Six particles on a line with contact forces, of masses 1, 1, 1, 1, 1 and 1

In the 1D continuum (ħ = 1), six particles with masses 1, 1, 1, 1, 1 and 1 have
H = p₁²/2 + p₂²/2 + p₃²/2 + p₄²/2 + p₅²/2 + p₆²/2 − 2δ(x₁₂) − 2δ(x₁₃) − 2δ(x₁₄) − 2δ(x₁₅) − 2δ(x₁₆) − 2δ(x₂₃) − 2δ(x₂₄) − 2δ(x₂₅) − 2δ(x₂₆) − 2δ(x₃₄) − 2δ(x₃₅) − 2δ(x₃₆) − 2δ(x₄₅) − 2δ(x₄₆) − δ(x₅₆).
E is the bottom of the spectrum at zero total momentum, with no exchange symmetry imposed. Here xᵢⱼ = xᵢ − xⱼ.

Final and intermediate bounds are rounded outwards (lower ones down, upper ones up). Percentage gaps come from the printed bounds.

1. Pairs. If the momentum k is conjugate to a separation x, the lowest level of ak² − gδ(x) is −g²/(4a). A sum of such terms is at least the sum of their minima, and repulsions can be dropped. If each particle splits its kinetic energy equally among its pairs, they get a = 0.2, 0.2, 0.2, 0.2, 0.2, 0.2, 0.2, 0.2, 0.2, 0.2, 0.2, 0.2, 0.2, 0.2, 0.2, and E ≥ −(14·4/0.2 + 1/0.2)/4 = −71.25.

2. Local energy. The kinks of ψ = exp(−(1/2)(2|x₁₂| + 2|x₁₃| + 2|x₁₄| + 2|x₁₅| + 2|x₁₆| + 2|x₂₃| + 2|x₂₄| + 2|x₂₅| + 2|x₂₆| + 2|x₃₄| + 2|x₃₅| + 2|x₃₆| + 2|x₄₅| + 2|x₄₆| + |x₅₆|)) cancel every δ. With the particles in a given order, ψ decays along each gap at a rate that sums the coefficients across it. Let Q = Σ (change of rate at a particle)²/(its mass). With rates in units of 1/2, Hψ/ψ = −(1/8)Q. Up to symmetry, with relative multiplicities marked ×, the orders are
123456 (×2): rates 10, 16, 18, 16, 9; Q = 10² + 6² + 2² + 2² + 7² + 9² = 274
123546 (×2): rates 10, 16, 18, 15, 9; Q = 10² + 6² + 2² + 3² + 6² + 9² = 266
123564 (×2): rates 10, 16, 18, 15, 10; Q = 10² + 6² + 2² + 3² + 5² + 10² = 274
125346 (×2): rates 10, 16, 17, 15, 9; Q = 10² + 6² + 1² + 2² + 6² + 9² = 258
125364 (×2): rates 10, 16, 17, 15, 10; Q = 10² + 6² + 1² + 2² + 5² + 10² = 266
125634: rates 10, 16, 17, 16, 10; Q = 10² + 6² + 1² + 1² + 6² + 10² = 274
152346 (×2): rates 10, 15, 17, 15, 9; Q = 10² + 5² + 2² + 2² + 6² + 9² = 250
152364: rates 10, 15, 17, 15, 10; Q = 10² + 5² + 2² + 2² + 5² + 10² = 258
512346: rates 9, 15, 17, 15, 9; Q = 9² + 6² + 2² + 2² + 6² + 9² = 242
By Barta's inequality a worst order, 123456, gives E ≥ −(1/8)·274 = −34.25.

3. The same ψ as a trial state. An order's weight is its relative multiplicity (1 unless marked) over the product of its rates:
Σ weights = 2/414720 + 2/388800 + 2/432000 + 2/367200 + 2/408000 + 1/435200 + 2/344250 + 1/382500 + 1/309825 ≤ 0.000038895,
Σ weights·Q = 548/414720 + 532/388800 + 548/432000 + 516/367200 + 532/408000 + 274/435200 + 500/344250 + 258/382500 + 242/309825 ≥ 0.010204,
so E ≤ −(1/8)·0.010204/0.000038895 ≤ −32.79.

Result: −34.25 ≤ E ≤ −32.79. Relative to the trial state's total binding, 32.79, the gaps are 117% (equal shares) and 4.5% (local energy). Orders equivalent to 123456 hold 12.4% of ψ², and those equivalent to 152346, with the largest weight, hold 14.9%.

Second case. Six particles with masses 1, 1, 1, 1, 1 and 1 have
H = p₁²/2 + p₂²/2 + p₃²/2 + p₄²/2 + p₅²/2 + p₆²/2 − δ(x₁₂) − δ(x₁₃) − δ(x₁₄) − δ(x₁₅) − δ(x₁₆) − δ(x₂₃) − δ(x₂₄) − δ(x₂₅) − δ(x₂₆) − δ(x₃₄) − δ(x₃₅) − δ(x₃₆) − δ(x₄₅) − δ(x₄₆) − 4δ(x₅₆).

1. Pairs. If each particle splits its kinetic energy equally among its pairs, they get a = 0.2, 0.2, 0.2, 0.2, 0.2, 0.2, 0.2, 0.2, 0.2, 0.2, 0.2, 0.2, 0.2, 0.2, 0.2, and E ≥ −(14/0.2 + 16/0.2)/4 = −37.5.

2. Local energy. The kinks of ψ = exp(−(1/2)(|x₁₂| + |x₁₃| + |x₁₄| + |x₁₅| + |x₁₆| + |x₂₃| + |x₂₄| + |x₂₅| + |x₂₆| + |x₃₄| + |x₃₅| + |x₃₆| + |x₄₅| + |x₄₆| + 4|x₅₆|)) cancel every δ. With rates in units of 1/2, Hψ/ψ = −(1/8)Q. Up to symmetry, with relative multiplicities marked ×, the orders are
123456 (×2): rates 5, 8, 9, 8, 8; Q = 5² + 3² + 1² + 1² + 8² = 100
123546 (×2): rates 5, 8, 9, 11, 8; Q = 5² + 3² + 1² + 2² + 3² + 8² = 112
123564 (×2): rates 5, 8, 9, 11, 5; Q = 5² + 3² + 1² + 2² + 6² + 5² = 100
125346 (×2): rates 5, 8, 12, 11, 8; Q = 5² + 3² + 4² + 1² + 3² + 8² = 124
125364 (×2): rates 5, 8, 12, 11, 5; Q = 5² + 3² + 4² + 1² + 6² + 5² = 112
125634: rates 5, 8, 12, 8, 5; Q = 5² + 3² + 4² + 4² + 3² + 5² = 100
152346 (×2): rates 5, 11, 12, 11, 8; Q = 5² + 6² + 1² + 1² + 3² + 8² = 136
152364: rates 5, 11, 12, 11, 5; Q = 5² + 6² + 1² + 1² + 6² + 5² = 124
512346: rates 8, 11, 12, 11, 8; Q = 8² + 3² + 1² + 1² + 3² + 8² = 148
By Barta's inequality the worst order, 512346, gives E ≥ −(1/8)·148 = −18.5.

3. The same ψ as a trial state.
Σ weights = 2/23040 + 2/31680 + 2/19800 + 2/42240 + 2/26400 + 1/19200 + 2/58080 + 1/36300 + 1/92928 ≤ 0.00049889,
Σ weights·Q = 200/23040 + 224/31680 + 200/19800 + 248/42240 + 224/26400 + 100/19200 + 272/58080 + 124/36300 + 148/92928 ≥ 0.055108,
so E ≤ −(1/8)·0.055108/0.00049889 ≤ −13.80.

Result: −18.5 ≤ E ≤ −13.80. Relative to the trial state's total binding, 13.80, the gaps are 172% (equal shares) and 34.1% (local energy). Orders equivalent to 512346 hold 2.2% of ψ², and those equivalent to 123564, with the largest weight, hold 20.2%.

Third case. Six particles with masses 1, 1, 1, 1, 1 and 1 have
H = p₁²/2 + p₂²/2 + p₃²/2 + p₄²/2 + p₅²/2 + p₆²/2 − 3δ(x₁₅) − 3δ(x₁₆) − 3δ(x₂₅) − 3δ(x₂₆) − 3δ(x₃₅) − 3δ(x₃₆) − 3δ(x₄₅) − 3δ(x₄₆) + δ(x₅₆).

1. Pairs. If each particle splits its kinetic energy equally among its attractive pairs, they get a = 3/8, 3/8, 3/8, 3/8, 3/8, 3/8, 3/8, 3/8, and E ≥ −(8·9/(3/8))/4 = −48.

2. Local energy. The kinks of ψ = exp(−(1/2)(3|x₁₅| + 3|x₁₆| + 3|x₂₅| + 3|x₂₆| + 3|x₃₅| + 3|x₃₆| + 3|x₄₅| + 3|x₄₆| − |x₅₆|)) cancel every δ. With rates in units of 1/2, Hψ/ψ = −(1/8)Q. Up to symmetry, with relative multiplicities marked ×, the orders are
123456 (×2): rates 6, 12, 18, 24, 11; Q = 6² + 6² + 6² + 6² + 13² + 11² = 434
123546 (×2): rates 6, 12, 18, 11, 11; Q = 6² + 6² + 6² + 7² + 11² = 278
123564 (×2): rates 6, 12, 18, 11, 6; Q = 6² + 6² + 6² + 7² + 5² + 6² = 218
125346 (×2): rates 6, 12, 11, 11, 11; Q = 6² + 6² + 1² + 11² = 194
125364 (×2): rates 6, 12, 11, 11, 6; Q = 6² + 6² + 1² + 5² + 6² = 134
125634: rates 6, 12, 11, 12, 6; Q = 6² + 6² + 1² + 1² + 6² + 6² = 146
152346 (×2): rates 6, 11, 11, 11, 11; Q = 6² + 5² + 11² = 182
152364: rates 6, 11, 11, 11, 6; Q = 6² + 5² + 5² + 6² = 122
512346: rates 11, 11, 11, 11, 11; Q = 11² + 11² = 242
By Barta's inequality the worst order, 123456, gives E ≥ −(1/8)·434 = −54.25.

3. The same ψ as a trial state.
Σ weights = 2/342144 + 2/156816 + 2/85536 + 2/95832 + 2/52272 + 1/57024 + 2/87846 + 1/47916 + 1/161051 ≤ 0.00016850,
Σ weights·Q = 868/342144 + 556/156816 + 436/85536 + 388/95832 + 268/52272 + 146/57024 + 364/87846 + 122/47916 + 242/161051 ≥ 0.031108,
so E ≤ −(1/8)·0.031108/0.00016850 = −7777/337 ≤ −23.07.

Result: −48 ≤ E ≤ −23.07. Relative to the trial state's total binding, 23.07, the gaps are 108% (equal shares) and 135% (local energy). Orders equivalent to 123456 hold 3.5% of ψ², and those equivalent to 125364, with the largest weight, hold 22.7%.